Two protons and four neutrons in the 0f7/2 shell with J = 0 and J = 2 pairing: bounds on the lowest I = 3, T = 1 level

Two protons and four neutrons occupy one j = 7/2 orbit, a finite basis of 16 states, as in the simplest model of ⁴⁶Ti on a ⁴⁰Ca core. In MeV,
H = −n₀ − 0.5 n₂,
where n_J counts the pairs of angular momentum J = 0, …, 7 (isospin 1 for even J, 0 for odd). Bound E, the lowest of the eleven levels with total spin I = 3 and isospin T = 1.

Bounds are rounded outwards (lower ones down, upper ones up). Gaps and percentages come from the printed numbers.

⟨H⟩ depends only on the mean n_J ≥ 0, so minimizing it under any conditions that every state obeys bounds E from below. There are 6·5/2 = 15 pairs, so E ≥ 15·(−1) = −15. Written as a sum over pairs, T² fixes Y = n₀ + n₂ + n₄ + n₆ at T(T + 1)/2 + 3·6·4/8 = 10. Likewise I² fixes X = 2 n₁ + 6 n₂ + 12 n₃ + 20 n₄ + 30 n₅ + 42 n₆ + 56 n₇ at I(I + 1) + 6·4·j(j + 1) = 12 + 378 = 390. These sum rules give −7.39, at n₀ = 155/21, n₆ = 55/21 and n₇ = 5.

The square of the rank-k multipole operator (k = 2, …, 7) can't be negative. Recoupled into pairs, it is G_k = 6 + 2 Σ R_k(J) n_J ≥ 0, with R_k(J) = −8(−1)^J{7/2 7/2 J; 7/2 7/2 k} (a 6j symbol). The isovector one (k ≥ 1) is G′_k = 18 + 2 (Σ_(J even) − 3 Σ_(J odd)) R_k(J) n_J ≥ 0. The SO(5) quasi-spin Casimir gives n₀ = [(6 − v)(16 − v)/4 + t(t + 1) − 2]/8 at seniority v and reduced isospin t. State counting allows (v, t) = (4, 1), (4, 0) and (6, 1), with n₀ = 3/4, 1/2 and 0, so n₀ ≤ 3/4.

Of these 14 inequalities the minimum violates six. Each step imposes the violated one that raises the bound most. Only the closest runners-up are named, and bounds come from the unrounded minima.
1. Imposing n₀ ≤ 3/4 gives E ≥ −4.62, at n₀ = 3/4, n₂ = 557/72, n₆ = 109/72 and n₇ = 5. In its place, G₇ (which was −8.8) would give −4.65, G₃ (which was −9.3) would give −5.50 and G′₁ (which was −18) would give −5.67.
2. G′₁ = 18 − (126 n₀ − 354 n₁ + 102 n₂ − 234 n₃ + 46 n₄ − 18 n₅ − 42 n₆ + 294 n₇)/63 is −18.3 there. Imposing G′₁ ≥ 0 gives E ≥ −3.62, at n₀ = 3/4, n₁ ≈ 1.34, n₂ = 275/48, n₆ = 169/48 and n₇ ≈ 3.66. In its place, G₇ (which was −2.7) would give −3.93.
Now all 14 hold. The linear program's multipliers give a certificate, in which no term after the first is negative in this sector. Using Σ n_J = 15,
H = −347/96 + (11/36) n₄ + (5/12) (3/4 − n₀) + (7/128) G′₁ − (7/48) (Y − 10) + (1/96) (X − 390) ≥ −347/96.
Leaving out one group at a time, the linear program falls to −3.93 without the G′_k and to −3.91 without seniority, and can spare the even-rank G_k or the odd-rank G_k.

Trial states in this sector bound E from above. One of greatest G₂, with n_J ≈ 0.58, 0.78, 3.62, 0.76, 2.35, 1.07, 3.45, 2.39, gives E ≤ −2.38. The best I = 3, T = 1 vector in 135 determinants (30 ms), with n_J ≈ 0.71, 0.51, 3.67, 0.72, 2.07, 1.65, 3.54, 2.12, gives E ≤ −2.55. The best vector's excess of 1.07 MeV over −3.62 comes from the certificate's terms (multiplier times value in the unrounded state), led by (11/36)·2.07 for n₄ (59%) and (7/128)·7.59 for G′₁ (39%).

For O of the form a†a†a† (T1) or a†a†a (T2), the three-body terms of O†O + OO† ≥ 0 cancel, which leaves 37 matrix conditions on the n_J, of size ≤ 8. Step 2 violates 15, above all T2 at rank 1/2 and isospin 1/2. That one implies −98 n₀ − 83 n₁ + 6 n₂ + 130 n₃ + 130 n₄ − 2 n₅ − 69 n₆ + 52 n₇ ≥ 0, where step 2 has −203, and this cut alone gains nothing. With all 37, a minimum (uncertified) has n_J ≈ 0.75, 0.70, 4.67, 0.91, 1.20, 0.23, 3.38, 3.16.
conditions | E ≥ | gap | time
sum rules | −7.39 | 372% | <1 ms
linear program | −3.62 | 82% | <1 ms
+ T1 | −3.62 | 82% | 20 ms
+ T2 | −3.09 | 42% | 40 ms
Gaps to the upper bound are shares of the 1.30 MeV of binding below −1.25, the mean energy of all T = 1 states. So −3.09 ≤ E ≤ −2.55 MeV, with the lower bound from the T2 row, whose own certificate isn't printed.

Nearby spins have these numbers of levels, two lower bounds and upper bound.
I | levels | linear program | + T1, T2 | E ≤
0 | 5 | −4.02 | −3.55 | −3.50
1 | 4 | −3.72 | −3.13 | −2.55
2 | 13 | −3.96 | −3.41 | −3.09
3 | 11 | −3.62 | −3.09 | −2.55
4 | 17 | −3.84 | −3.28 | −2.79
5 | 13 | −3.64 | −3.08 | −2.32
6 | 16 | −3.64 | −3.00 | −2.51
7 | 11 | −3.16 | −2.65 | −1.91
The lowest T = 1 level lies at or below −3.50. Run on all 15 possible spins, listed or not, the linear program leaves I ≤ 6 for it, the least bound among the rest being −3.20 at I = 8. Adding T1 and T2 proves that I = 0, the least bound among the rest being −3.41 at I = 2.